Free energy of a four-state model with exclusions on the square lattice

Each site of the infinite square lattice is in one of the states a, b, c, d. Nearest neighbours may not form the pair dd, in either order. The states have activities (1, 1, 2, 3). Bound κ = lim Z^(1/N), where Z sums these weights on a rectangle of N sites with free boundaries. The free energy per site is −kT ln κ.

Bounds are rounded outwards (lower ones down, upper ones up). Gaps and percentages come from the printed numbers.

Let λₙ and μₙ be the growth factors of Z per row on an open strip and on a cylinder, with rows of n sites. Building Z column by column instead uses a matrix S that is symmetric, because the weights are mirror symmetric. Rayleigh's principle for S, with half of a strip as trial vector, gives κ^(n−m) ≥ λₙ/λₘ for odd m < n, and tr Sⁿ gives κⁿ ≤ μₙ for even n (Calkin–Wilf).

Each growth factor is the top eigenvalue of a transfer matrix T. Rows equivalent under spatial symmetry or exchanging a with b form one class, as do those joined by a slash, which continue alike. Entry (i, j) sums the weights of all rows of class j that can follow one of class i. Rows that are forbidden, or that nothing can follow, are left out.

Strip of 1, on a, c, d: T = [2 2 3; 2 2 3; 2 2 0], so λ₁ = 6.
Strip of 2, on aa/ab/ac/cc, ad/cd: T = [16 24; 16 12], so λ₂ = 14 + 2√97 ≈ 33.698. Closing it changes nothing, so μ₂ = λ₂.
Strip of 3, on aaa/aab/aac/aba/abc/aca/acb/acc/cac/ccc, aad/abd/acd/cad/ccd, ada/adb/adc/cdc, dad/dcd: T = [64 96 48 36; 64 48 48 0; 64 96 0 36; 64 0 48 0] maps (50, 36, 40, 27) to (9548, 6848, 7628, 5120), so 5120/27 ≤ λ₃ ≤ 9548/50. Numerically, λ₃ ≈ 190.58.
Cylinder of 3, on aaa/aab/aac/abc/acc/ccc, aad/abd/acd/ccd: T = [64 144; 64 96], so μ₃ = 80 + 16√37 ≈ 177.32.
Cylinder of 4, on aaaa/aaab/aaac/aabb/aabc/aacc/abab/abac/abcc/acac/acbc/accc/cccc, aaad/aabd/aacd/abad/abcd/acad/acbd/accd/acdc/cccd, adad/adbd/adcd/cdcd: T = [256 768 288; 256 576 144; 256 384 144] maps (56, 43, 35) to (57440, 44144, 35888), so 35888/35 ≤ μ₄ ≤ 44144/43. Numerically, μ₄ ≈ 1026.2.

Each eigenvalue lies between a Rayleigh quotient and the largest ratio (Tv)ᵢ/vᵢ of a positive vector (Collatz–Wielandt), and what follows uses those enclosures unrounded, or the exact values. The table takes the best m, and gives the least gap so far in ln κ over the estimated entropy, Δ ≈ 1.2 per site. The time at n = 5 includes finding μ₅.
n | m | κ ≥ | κ ≤ | gap/Δ | time
2 | 1 | 5.6162 | 5.8050 | 2.8% | <0.01 s
3 | 1 | 5.6359 | – | 2.5% | <0.01 s
4 | 3 | 5.6513 | 5.6599 | 0.13% | <0.01 s
5 | 3 | 5.6516 | – | 0.12% | 0.01 s
6 | 5 | 5.65179 | 5.65247 | 0.010% | 0.06 s
7 | 5 | 5.65179 | – | 0.010% | 0.07 s
8 | 7 | 5.651800 | 5.651869 | 0.0010% | 1 s
9 | 7 | 5.651800 | – | 0.0010% | 2 s

Parity matters here: λ₃/λ₂ = 5.6556 exceeds κ and μ₃^(1/3) = 5.618 is below κ.

Altogether 5.651800 ≤ κ ≤ 5.651869, so 1.731974 ≤ ln κ ≤ 1.731987. Averaging each interaction independently, like Pauling, gives κ ≈ 7 × (40/49)² = 4.6647, whose logarithm lies 16% of Δ below the lower bound.